Two coupled potential curves

(a) A particle on the line with two internal states has H = −d²/dx² + [[V₁, C], [C, V₂]] (ħ²/2m = 1), with V₁ = x² + 4x, V₂ = 4x² and C = 3x. Enclose its lowest energy E₀.
(b) As in (a), with C = 5x.

Bounds are rounded outwards (lower ones down, upper ones up). Gaps and percentages come from the rounded numbers as printed.

(a) Each channel obeys −d²/dx² ≥ W′ − W² with a W of its own. So with Uᵢ = Vᵢ + Wᵢ′ − Wᵢ², H ≥ E if U₁ > E and (U₁ − E)(U₂ − E) ≥ C² everywhere.

Take W₁ = W₂ = 7x/8 + 29/16, and E = −5. Then
  U₁ − E = 15x²/64 + 53x/64 + 663/256 = (15/64)(x + 53/30)² + 223/120
  U₂ − E = 207x²/64 − 203x/64 + 663/256
  (U₁ − E)(U₂ − E) − C² = 3105x⁴/4096 + 3963x³/2048 − 21653x²/8192 − 49725x/8192 + 439569/65536 = (x − 7/6)²[(3105/4096)(x + 5057/2070)² + 14047/44160] + (1/8)(x + 3/4)² + 53/1152
so E₀ ≥ −5.

Take W₁ = 9x/10 + 2 and W₂ = x/2 + 1, and E = −39/8. Then
  U₁ − E = 19x²/100 + 2x/5 + 71/40 = (19/100)(x + 20/19)² + 1189/760
  U₂ − E = 15x²/4 − x + 35/8
  (U₁ − E)(U₂ − E) − C² = 57x⁴/80 + 131x³/100 − 153x²/80 − x/40 + 497/64 = (x + 2)²[(57/80)(x − 308/285)² + 50201/114000] + (1/8)(x + 209/50)² + 19663/40000
so E₀ ≥ −39/8 = −4.875.

Upper bound. Put exp(−a(x − bᵢ)²/2) in channel i, with overlap exp(−a(b₁ − b₂)²/4). For a = 1, b₁ = −9/4 and b₂ = −2, the channels' energies are 1/2 + 1/2 − 63/16 = −47/16 and 1/2 + 2 + 16 = 37/2, and their coupling is −51e^(−1/64)/8. So E₀ ≤ 249/32 − √((343/32)² + 2601e^(−1/32)/64) < −4.6397.

So −4.8750 ≤ E₀ ≤ −4.6397, a gap of 22% of the height above the lower adiabatic curve's minimum (1.05). Numerically (uncertified) E₀ ≈ −4.64387. On the same scale the lower bounds −5.0000 and −4.8750 miss it by 34% and 22%, and the upper by 0.40%.

(b) Take W₁ = W₂ = 3x/4 + 7/4, and E = −31/4. Then
  U₁ − E = 7x²/16 + 11x/8 + 87/16 = (7/16)(x + 11/7)² + 61/14
  U₂ − E = 55x²/16 − 21x/8 + 87/16
  (U₁ − E)(U₂ − E) − C² = 385x⁴/256 + 229x³/64 − 965x²/128 − 435x/64 + 7569/256 = (x + 13/5)²[(385/256)(x − 543/385)² + 3811/3080] + (1/8)(x − 11/25)² + 2387/2500
so E₀ ≥ −31/4 = −7.75.

For a = 1, b₁ = −13/5 and b₂ = −12/5, the channels' energies are 1/2 + 1/2 − 91/25 = −66/25 and 1/2 + 2 + 576/25 = 1277/50, and their coupling is −25e^(−1/100)/2. So E₀ ≤ 229/20 − √((1409/100)² + 625e^(−1/50)/4) < −7.303.

So −7.750 ≤ E₀ ≤ −7.303, a gap of 40% of the height above the lower adiabatic curve's minimum (1.11). Numerically (uncertified) E₀ ≈ −7.3170. On the same scale the lower bound misses it by 39%, and the upper by 1.3%.